Counting the levels of a Green–Sellin–Zachor potential

In the continuum in three dimensions, H = −½∇² + V(r) in atomic units, with V(r) = −(1 + 12/(1 + 1.5(e^(2r) − 1)))/r. For E = −0.008, −0.014 and −0.03, limit the number N(ℓ) of levels below E with angular momentum ℓ, and the total Σ(2ℓ + 1)N(ℓ).

Limits and their constants are rounded outwards to the digits shown (lower ones down, upper ones up), before being turned into whole counts; bounds on q may have an extra margin. The tables' limits and the percentages come from the printed numbers.

In t = ln r, N(ℓ) counts the levels of −d²/dt² − q below −λ², where λ = ℓ + ½ and q = r²(E − V)/0.5. At E = −0.008, q = 2r(1 − 0.008r + 24/(3e^(2r) − 1)), which peaks at r ≈ 62 and vanishes at 125. As q ≤ 62.51 ≤ 8.5², only ℓ ≤ 7 can count (Hardy). Each nodal interval needs its own share of ∫q₊^p dt, where q₊ = max(q, 0) (Bargmann for p = 1, otherwise Glaser–Martin–Grosse–Thirring):
∫q₊ dt ≈ 134.73, times 1/2, gives N ≤ 67.37/λ
∫q₊² dt ≈ 5248.4, times 3/16, gives N ≤ 984.1/λ³
∫q₊⁴ dt ≈ 1.3952×10⁷, times 945/8192, gives N ≤ 1610000/λ⁷
∫√q₊ dt ≈ 29.746, times 2/π, gives N ≤ 18.94, as V is monotonic (Calogero–Cohn)
Solvable wells in t, with y ∝ r^b, give both limits. Morse's c + A(2y − y²) has ⌈(√A − √(λ² − c))/|b| − ½⌉ levels. A negative count means none. Interval arithmetic proves:
(a) Aimed at ℓ = 0, y = r/62 allows q ≥ 62(2y − y²), so N ≥ ⌈7.374 − λ⌉.
(b) Aimed at ℓ = 5, y = r/62 allows q ≤ 3.6 + 59(2y − y²), so N ≤ ⌈7.182 − √(λ² − 3.6)⌉ for λ² > 3.6.
(c) Aimed at ℓ = 0, y = (r/53)^(2/3) allows q ≤ 0.09 + 65(2y − y²), so N ≤ ⌈11.594 − 3√(λ² − 0.09)/2⌉.
The table has the three integral limits that depend on λ, which are to be rounded down, and the lettered ones, which are to be rounded up. Then come the range that all the limits prove, Calogero and Cohn's included, and the true N from a validated node count.
ℓ | p=1 | p=2 | p=4 | (a) | (b) | (c) | proved | N
0 | 134.8 | 7880 | 207000000 | 6.87 | none | 10.994 | 7–11 | 9
1 | 44.92 | 292 | 94300 | 5.87 | none | 9.39 | 6–10 | 7
2 | 26.95 | 62.99 | 2640 | 4.87 | 5.56 | 7.88 | 5–6 | 5
3 | 19.3 | 22.96 | 251 | 3.87 | 4.25 | 6.37 | 4–5 | 4
4 | 14.98 | 10.8 | 43.1 | 2.87 | 3.11 | 4.86 | 3–4 | 3
5 | 12.3 | 5.92 | 10.6 | 1.87 | 2.02 | 3.36 | 2–3 | 2
6 | 10.4 | 3.59 | 3.29 | 0.87 | 0.97 | 1.86 | 1 | 1
7 | 8.99 | 2.34 | 1.21 | −0.13 | −0.07 | 0.36 | 0 | 0
The total, 145, is bracketed by 7 + 18 + 25 + 28 + 27 + 22 + 13 = 140 and 11 + 30 + 30 + 35 + 36 + 33 + 13 = 188. For ℓ ≤ 7, Bargmann alone allows 1037, and all the integrals 487. Numerically, as λ rises from ½, N drops at λ ≈ 0.82, 1.42, 1.88, 2.42, 3.41, 4.41, 5.41, 6.41 and 7.41. These have Σλ ≈ 33.59 and Σλ³ ≈ 978.2, which are 50% and 99% of their Lieb–Thirring limits, 67.37 and 984.1.

At E = −0.014, q = r(2 − 0.028r + 48/(3e^(2r) − 1)), which peaks at r ≈ 36 and vanishes at 71.4. As q ≤ 35.72 ≤ 6.5², only ℓ ≤ 5 can count. The integrals are about 81.160, 1740.6, 1488200 and 23.686, so N ≤ 40.58/λ, 326.4/λ³, 171700/λ⁷ and 15.08.
(a) Aimed at ℓ = 4, y = r/36 allows q ≥ −1.41 + 37(2y − y²), so N ≥ ⌈5.582 − √(λ² + 1.41)⌉.
(b) Aimed at ℓ = 0, y = r/33 allows q ≥ 33(2y − y²), so N ≥ ⌈5.244 − λ⌉.
(c) Aimed at ℓ = 4, y = r/36 allows q ≤ 3.74 + 32(2y − y²), so N ≤ ⌈5.157 − √(λ² − 3.74)⌉ for λ² > 3.74.
(d) Aimed at ℓ = 0, y = (r/26)^(2/3) allows q ≤ 44(2y − y²), so N ≤ ⌈9.450 − 3λ/2⌉.
ℓ | p=1 | p=2 | p=4 | (a) | (b) | (c) | (d) | proved | N
0 | 81.2 | 2620 | 22000000 | 4.29 | 4.74 | none | 8.70 | 5–9 | 7
1 | 27.1 | 96.8 | 10100 | 3.66 | 3.74 | none | 7.20 | 4–8 | 5
2 | 16.3 | 20.9 | 282 | 2.81 | 2.74 | 3.58 | 5.70 | 3–4 | 3
3 | 11.6 | 7.62 | 26.7 | 1.88 | 1.74 | 2.24 | 4.20 | 2–3 | 2
4 | 9.02 | 3.59 | 4.60 | 0.92 | 0.74 | 1.10 | 2.70 | 1–2 | 1
5 | 7.38 | 1.97 | 1.13 | −0.05 | −0.26 | 0.01 | 1.20 | 0–1 | 0
The total, 60, is bracketed by 5 + 12 + 15 + 14 + 9 = 55 and 9 + 24 + 20 + 21 + 18 + 11 = 103.

At E = −0.03, q = r(2 − 0.06r + 48/(3e^(2r) − 1)), which peaks at r ≈ 17 and vanishes at 33.3. As q ≤ 16.67 ≤ 4.5², only ℓ ≤ 3 can count. The integrals are about 43.064, 410.06, 71263 and 17.744, so N ≤ 21.54/λ, 76.89/λ³, 8221/λ⁷ and 11.30.
(a) Aimed at ℓ = 2, y = r/17 allows q ≥ −1.52 + 18(2y − y²), so N ≥ ⌈3.742 − √(λ² + 1.52)⌉.
(b) Aimed at ℓ = 0, y = r/15 allows q ≥ 15(2y − y²), so N ≥ ⌈3.372 − λ⌉.
(c) Aimed at ℓ = 2, y = r/17 allows q ≤ 3.69 + 13(2y − y²), so N ≤ ⌈3.106 − √(λ² − 3.69)⌉ for λ² > 3.69.
(d) Aimed at ℓ = 0, y = (r/12)^(2/3) allows q ≤ 0.04 + 25(2y − y²), so N ≤ ⌈7.000 − 3√(λ² − 0.04)/2⌉.
ℓ | p=1 | p=2 | p=4 | (a) | (b) | (c) | (d) | proved | N
0 | 43.1 | 616 | 1060000 | 2.41 | 2.87 | none | 6.32 | 3–7 | 5
1 | 14.4 | 22.8 | 482 | 1.80 | 1.87 | none | 4.78 | 2–5 | 4
2 | 8.62 | 4.93 | 13.5 | 0.95 | 0.87 | 1.51 | 3.27 | 1–2 | 2
3 | 6.16 | 1.80 | 1.28 | 0.03 | −0.13 | 0.19 | 1.76 | 1 | 1
The total, 34, is bracketed by 3 + 6 + 5 + 7 = 21 and 7 + 15 + 10 + 7 = 39.